The 5fδ level of ON¹⁴⁺ at R = 0.8 bohr

An electron in ℝ³ has H = −½Δ − 8/r_A − 7/r_B in atomic units, with A and B fixed 0.8 apart. In ξ = (r_A+r_B)/0.8 and η = (r_B−r_A)/0.8, 5fδ has axial angular momentum m = 2, one node in ξ and one node in η. We enclose the 5fδ eigenvalue E.

Bounds are rounded outwards (lower ones down, upper ones up). Gaps and percentages come from the printed numbers, unless stated otherwise.

At R = 0 the level is the 5f state of charge 15, at −9/2. 4dδ and 5fδ never cross, so at large R they end at −2 (n = 4 on A) and −49/32 (n = 4 on B), 5fδ with parabolic numbers n₁ = 1, n₂ = 0. The united-atom series −9/2 estimates −4.500, without proof.

With E = −(25/8)p², 2r_Ar_B(H−E) splits into
X = −∂(ξ²−1)∂ + 4/(ξ²−1) + p²(ξ²−1) − 12ξ on ξ > 1 and Y = −∂(1−η²)∂ + 4/(1−η²) + p²(1−η²) − 0.8η on |η| < 1.
Let α be X's second eigenvalue, and β Y's second. Both grow with p, and they cancel at the p of 5fδ. So any p and λ with α ≥ λ ≥ −β prove E ≥ −(25/8)p², and the reverse inequalities prove the reverse.

For a lower bound take p = 1.195 and λ = −12.9, and put ν = 12/2p = 1200/239 and x = 2.39(ξ−1). Expand in Laguerre functions, f = x e^(−x/2) Σ cₖLₖ⁽²⁾(x), whose squared norms go as the binomials C(k+2,2). X is the diagonal 4.78(k+3/2) − ν(ν−1) − 12, plus D†D with D = x d/dx + x/2 − 961/239, minus 4.78/(x+4.78). D†D is a sum of squares that link neighbouring k. The last term is −1 plus more squares, since f²x/(x+4.78) is the minimum of (f−d)² + xd²/4.78 over a second series d with coefficients dₖ. Dropping the squares that reach k ≥ 4 can only lower X + 12.9. It leaves a diagonal tail ≥ 6.00 and this form, exact in the proof and rounded here:
−13.12c₀² − 25.02c₁² − 21.35c₂² + 12.21c₃² + (3.021c₀ + 3c₁)² + 3(2.021c₁ + 4c₂)² + 6(1.021c₂ + 5c₃)² + (c₀ − d₀)² + 3(c₁ − d₁)² + 6(c₂ − d₂)² + 10(c₃ − d₃)² + 0.6276(d₀ − d₁)² + 2.510(d₁ − d₂)² + 6.276(d₂ − d₃)².
Gaussian elimination, here and below on the exact form, gives the pivots 1.63 (d₀), −3.61 (c₀), 5.94 (d₁), 19.4 (c₁), 13.6 (d₂), 7.39 (c₂), 12.9 (d₃), 44.8 (c₃). Each negative one counts an eigenvalue under λ, and with one negative pivot, α ≥ −12.9.

On series Σ (2l+1)uₗPₗ⁽²⁾(η) of associated Legendre functions, Y − 12.9 has the form Σ C(l+2,4)[(2l+1)(l²+l−13.7)uₗ² + 0.8(l+3)(uₗ−uₗ₊₁)² + 1.428025(l+3)(l+4)(uₗ−uₗ₊₂)²/(2l+3)]. Dropping the squares that reach l ≥ 7 leaves a tail ≥ 42.3 and this symmetric 5×5 band matrix:
l | diagonal | to l+1 | to l+2 | pivot
2 | −28.38 | −4 | −6.120 | −28.4
3 | 1.821 | −24 | −33.32 | 2.38
4 | 1074 | −84 | −109.0 | 850
5 | 6617 | −224 | – | 5956
6 | 26086 | – | – | 26059
With one negative pivot, β ≥ 12.9 and E ≥ −(25/8)(1.195)² ≥ −4.463.

For an upper bound keep every square, but set the coefficients with k ≥ 4 or l ≥ 7 to zero, which can only raise α and β. At p = 1.19, λ = −12.95 and ν = 600/119, X + 12.95 gives
−13.29c₀² − 25.59c₁² − 22.62c₂² + 9.901c₃² + (3.042c₀ + 3c₁)² + 3(2.042c₁ + 4c₂)² + 6(1.042c₂ + 5c₃)² + 10(0.04202c₃)² + (c₀ − d₀)² + 3(c₁ − d₁)² + 6(c₂ − d₂)² + 10(c₃ − d₃)² + 0.6303(d₀ − d₁)² + 2.521(d₁ − d₂)² + 6.303(d₂ − d₃)² + 12.61d₃²,
with pivots 1.63 (d₀), −3.65 (c₀), 5.95 (d₁), 19.1 (c₁), 13.6 (d₂), 5.37 (c₂), 25.4 (d₃), −12.2 (c₃), so α < −12.95. Y − 12.95 gives Σ C(l+2,4)[(2l+1)(l²+l−13.75)uₗ² + 0.8(l+3)(uₗ−uₗ₊₁)² + 1.4161(l+3)(l+4)(uₗ−uₗ₊₂)²/(2l+3)]:
l | diagonal | to l+1 | to l+2 | pivot
2 | −28.68 | −4 | −6.069 | −28.7
3 | −0.2077 | −24 | −33.04 | 0.350
4 | 1066 | −84 | −108.1 | −464
5 | 6872 | −224 | – | 14856
6 | 27138 | – | – | 27157
With 2 negative pivots, β < 12.95 and E < −4.425.

Keeping N Laguerre and L Legendre terms, and tuning p, gives these bounds on E. The spreads are the distances between the two bounds on α, and on β, at the true p.
N | L | α spread | β spread | lower | upper | gap/(−E) | time
0 | 0 | – | – | −6.66 | none | – | 7 ms
3 | 3 | 0.4 | 0.9 | −4.67 | −4.36 | 7.0% | 8 ms
4 | 5 | 3×10⁻⁵ | 0.0002 | −4.431424 | −4.431371 | 0.0012% | 8 ms
5 | 7 | 6×10⁻⁷ | 1×10⁻⁸ | −4.43137621 | −4.43137606 | 3.4×10⁻⁶% | 7 ms
The first row, with no squares, solves 10p + 6/p − 36/p² = 1.8. With long cuts but one whole group of squares omitted, the bound is −5.97 without D†D (35% too low), −4.66 without p²(1−η²) (5.2% too low), −4.61 without 0.8(1−η) (4.0% too low) and −4.54 without the differences of the dₖ (2.5% too low). The estimate −4.500 was 1.5% too low.

Uncertified, the eigenfunctions of X and Y for 5fδ have ⟨ξ⟩ = 3.360, ⟨ξ²⟩ = 14.89, ⟨η⟩ = −0.003 and ⟨η²⟩ = 0.339. So ⟨1/r_A⟩ = (5/2)(3.360 − 0.003)/(14.89 − 0.339) = 0.577, ⟨1/r_B⟩ = (5/2)(3.360 + 0.003)/(14.89 − 0.339) = 0.578. Their unrounded values give ⟨−½Δ⟩ = 4.23 and, by the virial theorem, dE/dR = 0.25.

Changing the number of ξ nodes from 1, cuts that reach a gap of 0.01% before rounding give:
level | ξ, η nodes | p | N | L | E
4fδ | 0, 1 | 1.5 | 3 | 5 | [−6.9247, −6.9243]
5fδ | 1, 1 | 1.2 | 4 | 5 | [−4.4315, −4.4313]
6fδ | 2, 1 | 0.99 | 7 | 4 | [−3.0814, −3.0811]
7fδ | 3, 1 | 0.85 | 12 | 4 | [−2.2669, −2.2668]
8fδ | 4, 1 | 0.75 | 18 | 4 | [−1.7377, −1.7376]
Written as −225/(2(n−δ)²), their midpoints have the quantum defects δ ≈ −0.031, −0.039, −0.042, −0.045 and −0.046.